The dipole moment μ_y of formyl fluoride from energy bounds alone

Formyl fluoride, CHFO, has the SMILES FC=O, whose order numbers its heavy atoms. It is held planar, with these (y, z) in Å: F1 (−0.53, −1.15), C2 (0.02, 0.08), O3 (−0.61, 1.08), H on C2 (1.12, −0.01). Ĥ is the Coulomb Hamiltonian of 18 electrons (6 more are frozen) in 11 orbitals: 4a′² 5a′² 6a′² 7a′² 8a′² 1a″² 9a′² 2a″² 10a′² of Hartree–Fock (RHF) in cc-pVDZ, and the lowest 2 of the 4 virtual combinations closest to the STO-3G space. Its rounded integrals define a finite-basis problem, not the continuum one. Energies are in mEh, with totals counted from E(RHF) = −212.762 Eh. The Fock levels are 4a′ −1665 (82% on F1), 5a′ −1446 (64% on O3), 6a′ −906 (39% on F1), 7a′ −785 (46% on F1), 8a′ −724 (59% on O3), 1a″ −721 (78% on F1), 9a′ −632 (56% on F1), 2a″ −551 (62% on O3), 10a′ −506 (75% on O3), 3a″ 222 (63% on C2) and 11a′ 475 (54% on C2). Percentages are uncertified weights of orbitals on atoms and, below, of vectors in excitations i → a of the RHF determinant (only the largest are listed).

ψ is the lowest of 642 ¹A′ states (in Cs), and A is the dipole moment μ_y, Σqy over all charges q, about the centre of nuclear charge (in D). Operators are projected on these states. Enclose ⟨A⟩ in ψ from the concavity of the lowest energy of Ĥ + λA, using a sharp floor under the second level and these trial states, found anew at each λ in fixed orbitals: Ritz vectors in the Hartree–Fock determinant's Krylov spaces. Bounds are rounded outwards. Widths are taken from the printed bounds; other table entries, intermediate steps and diagnostics use unrounded values.

As exceptions, the worked example's bounds on ⟨A⟩, its δ, each λ* and ratios quoted in the text come from the printed numbers. The Ritz bound U is rounded up, and Temple's L down.

Shell by shell, RHF gives 0.660 (frozen electrons) + 2×0.547 (4a′) + 2×0.397 (5a′) − 2×1.341 (6a′) − 2×0.933 (7a′) + 2×1.204 (8a′) + 2×0.541 (1a″) − 2×0.207 (9a′) + 2×0.527 (2a″) + 2×0.070 (10a′) ≈ 2.27. A's spectrum lies between A₋ = −14.1 and A₊ = 12.2. With ψ as a trial state, the lowest ¹A′ level of Ĥ + λ(A − 2.3) obeys E₀(λ) ≤ E₀(0) + λ(⟨A⟩ − 2.3). So ⟨A⟩ is enclosed by a Ritz bound U ≥ E₀(0) and Temple's L = E − σ²/(β − E) ≤ E₀(±λ), where E and σ are a trial state's mean energy and spread. β is the second level (at λ = 0, 67% 2a″ → 3a″) rounded down, and is proved by an untimed Cholesky factorization after lifting the lowest state. λ is in mEh per D.

Krylov 4 (4 functions) has U = −55.60. At λ = 20, L = −65.958 − 59.153²/(385 + 65.958) ≈ −73.72, so ⟨A⟩ ≥ 2.3 + (−73.72 + 55.60)/20 ≈ 1.3. At λ = −20, L = −54.969 − 43.142²/(420 + 54.969) ≈ −58.89, so ⟨A⟩ ≤ 2.3 + (−55.60 + 58.89)/20 ≈ 2.5.
λ | E | σ | β | L | ⟨A⟩
−100 | −155.82 | 133 | 362 | −190.19 | ≤ 3.7
−50 | −72.53 | 64.3 | 421 | −80.91 | ≤ 2.9
−20 | −54.97 | 43.1 | 420 | −58.89 | ≤ 2.5
−10 | −54.08 | 43.7 | 415 | −58.15 | ≤ 2.6
−5 | −54.54 | 45.3 | 412 | −58.94 | ≤ 3.0
0 | −55.60 | 47.6 | 408 | −60.49 | –
5 | −57.28 | 50.3 | 403 | −62.78 | ≥ 0.8
10 | −59.57 | 53.2 | 398 | −65.77 | ≥ 1.2
20 | −65.96 | 59.2 | 385 | −73.72 | ≥ 1.3
50 | −99.14 | 73.4 | 328 | −111.76 | ≥ 1.1
100 | −196.84 | 98.4 | 162 | −223.84 | ≥ 0.6

Summed over excited states, the uncertified curvature −E₀″(0) is χ = 2×1.14²/465 (67% 2a″ → 3a″) + 2×0.986²/581 (74% 1a″ → 3a″) + 2×1.10²/641 (72% 9a′ → 11a′) + 2×1.84²/838 (47% 7a′ → 11a′) + … ≈ 0.0253. If the uncertainty δ = U − L(0) = 4.89 and χ stayed constant, ±λ would give a width of 2δ/λ + χλ, which is least, 0.99, at λ* = √(9.78/0.0253) ≈ 20. Of the actual 1.2, rounding aside, about 47% comes from curvature, 42% from the errors of L and the rest from the error of U. Upper bounds E cannot replace L: doing so at λ = ±1 would claim [2.013, 2.038], and miss the true 1.996.

For each trial space, trying round λ in a range set by λ*, the excitation gap and A's spread, and with the width in units of 0.276, the distance from RHF's 2.272 to the uncertified true 1.996:
trial | dimension | ms each | δ | λ* | best λ tried | lower | upper | width
RHF | 1 | <0.1 | 210 | 130 | 50, −100 | −5 | 8 | 47
Krylov 2 | 2 | 0.6 | 42 | 58 | ±50 | −0.2 | 3.8 | 14
Krylov 4 | 4 | 1 | 4.9 | 20 | ±20 | 1.3 | 2.5 | 4.3
Krylov 6 | 6 | 2 | 0.55 | 6.6 | ±5 | 1.81 | 2.16 | 1.3
Krylov 8 | 8 | 2 | 0.10 | 2.8 | ±2 | 1.91 | 2.08 | 0.62
Krylov 12 | 12 | 3 | 0.0011 | 0.29 | ±0.2 | 1.988 | 2.005 | 0.062

From Krylov 4 to Krylov 12, δ shrinks 4500-fold and the width 71-fold. The RHF value, 2.2723, is first excluded by Krylov 6, and Krylov 12 proves that correlation in this space lowers ⟨A⟩ by 0.267 to 0.285 D. ⟨A⟩ is positive, as Krylov 4 is the first to prove. Of the uncertified shift, −0.276, changes of occupation (chiefly 6a′ −0.008, 1a″ −0.011, 2a″ −0.051, 3a″ +0.065 and 11a′ +0.023) supply −0.127. The other −0.149 is off-diagonal, A_pq times the density matrix, with its largest terms from 1a″–3a″ (2×0.857×(−0.0430) ≈ −0.074), 2a″–3a″ (2×1.10×(−0.0310) ≈ −0.068) and 7a′–11a′ (2×1.16×(−0.0116) ≈ −0.027).

Varying F1–C2 (moving its two sides rigidly), with new orbitals but λ kept near its best value above, Krylov 12 gives:
F1–C2 | RHF value | β − U | δ | λ | lower | upper
1.20 Å | 2 | 499 | 0.0021 | ±0.5 | 1.710 | 1.737
1.35 Å | 2.27 | 465 | 0.0011 | ±0.2 | 1.988 | 2.005
1.60 Å | 2.8 | 353 | 0.0043 | ±0.5 | 2.407 | 2.437
1.80 Å | 3.24 | 256 | 0.0086 | ±1 | 2.699 | 2.747
2.20 Å | 4.09 | 132 | 0.12 | ±1 | 3.00 | 3.31

So ⟨A⟩ rises at each step from 1.20 Å to 2.20 Å.